Two bosons and an impurity in a one-dimensional trap

Two identical bosons A of mass 2 and an atom B of mass 3 move on a continuous line, each in a harmonic trap with ħ = ω = 1. Pairs repel by gδ(x − x′), with g(AA) = 10 and g(AB) = 0.5. E is the lowest level of even parity of the internal motion, without the centre of mass's ½.

Bounds are rounded outwards (lower ones down, upper ones up). Gaps come from the printed numbers.

In mass-scaled coordinates this is a plane oscillator, where a pair of reduced mass μ makes a δ line of strength γ = g√μ: 10√1 = 10.000 for AA and 0.5√(6/5) = 0.54772 for AB. Each ordering fills a wedge of angle φ, with cos²φ = 1 × (6/5)/2² = 3/10 (56.789°) for AAB and cos²φ = (6/5) × (6/5)/3² = 4/25 (66.422°) for ABA. Free levels are 1, 3, 3, 5, 5, 5, 7, 7, …, and hard cores on all three pairs give 1 + 180°/66.422° in ABA, so 1 ≤ E ≤ 3.710.

In the free state with (0, 0) quanta along and across AA, √π V = 10.000 + 2 × 0.54772 ≈ 11.095, so first order estimates 1 + 11.095/√π = 7.260, beyond even the hard-core value.

Weinstein weakens each line by letting it act on only n Hermite modes. With G their free resolvent, each negative eigenvalue of 1/γ + G(ε) is a level lifted above ε. Take ε = 2.12 and the mode exp(−x²/2), which leaves 1.62 for the motion across. On one line G = Γ(−0.56)/2Γ(−0.06) = 0.1039. Between lines √π G = Σⱼ C(2j, j) 4⁻ʲ cos²ʲφ/(2j + 1 − ε):
AA and AB: −1/1.12 + (3/20)/0.88 + (27/800)/2.88 + (27/3200)/4.88 + 0.00221/6.88 + …, so the whole series gives G = −0.3998
AB and the other AB: −1/1.12 + (2/25)/0.88 + (6/625)/2.88 + (4/3125)/4.88 + 0.000179/6.88 + …, so G = −0.4504.
On AA and the normalized sum of the AB modes (whose coupling to AA gains √2), 1/γ + G = [[0.1000 + 0.1039, −0.5654], [−0.5654, 1.8257 + 0.1039 − 0.4504]], with eigenvalues −0.011 and 1.69. Of one free level under 2.12, none can stay, so E ≥ 2.12. At 2.17, [[0.247, −0.527], [−0.527, 1.547]] lifts zero of one, too few.

Rayleigh–Ritz with polynomials in each wedge's polar coordinates gives upper bounds. Gaps are relative to the shift from 1, about 1.28.
n | trial functions | lower | upper | gap | time
1 | 6 | 2.12 | 2.31 | 15% | 70 ms
2 | 15 | 2.267 | 2.284 | 1.3% | 90 ms
4 | 45 | 2.2802 | 2.2836 | 0.27% | 80 ms
8 | 91 | 2.28266 | 2.28355 | 0.070% | 0.14 s
16 | 191 | 2.28327 | 2.28355 | 0.022% | 0.27 s
32 | 305 | 2.283458 | 2.283547 | 0.0070% | 0.62 s
So 2.283458 ≤ E ≤ 2.283547. Eight modes give 1.494 without AA (whose trial ⟨V⟩ is 0.082) and 1.892 without AB (whose trial ⟨V⟩ is 0.331).

The same methods enclose the other low levels of this symmetry.
level | free | bounds (lower at n = 8) | all cores hard
second | 3 | [3.877602, 3.877634] | 1 + 180°/56.789° ≈ 4.170 in AAB
third | 3 | [4.2035, 4.2059] | 3 + 180°/66.422° ≈ 5.710 in ABA
fourth | 5 | [5.84931, 5.84944] | 3 + 180°/56.789° ≈ 6.170 in AAB
fifth | 5 | [6.09496, 6.09534] | 1 + 360°/56.789° ≈ 7.339 in AAB
sixth | 5 | [6.1521, 6.1561] | 5 + 180°/66.422° ≈ 7.710 in ABA

Scaling all couplings:
g(AA), g(AB) | lower at n = 16 | upper
1, 0.05 | 1.448138 | 1.448150
5, 0.25 | 2.01795 | 2.01811
20, 1 | 2.60090 | 2.60125
100, 5 | 3.36854 | 3.36866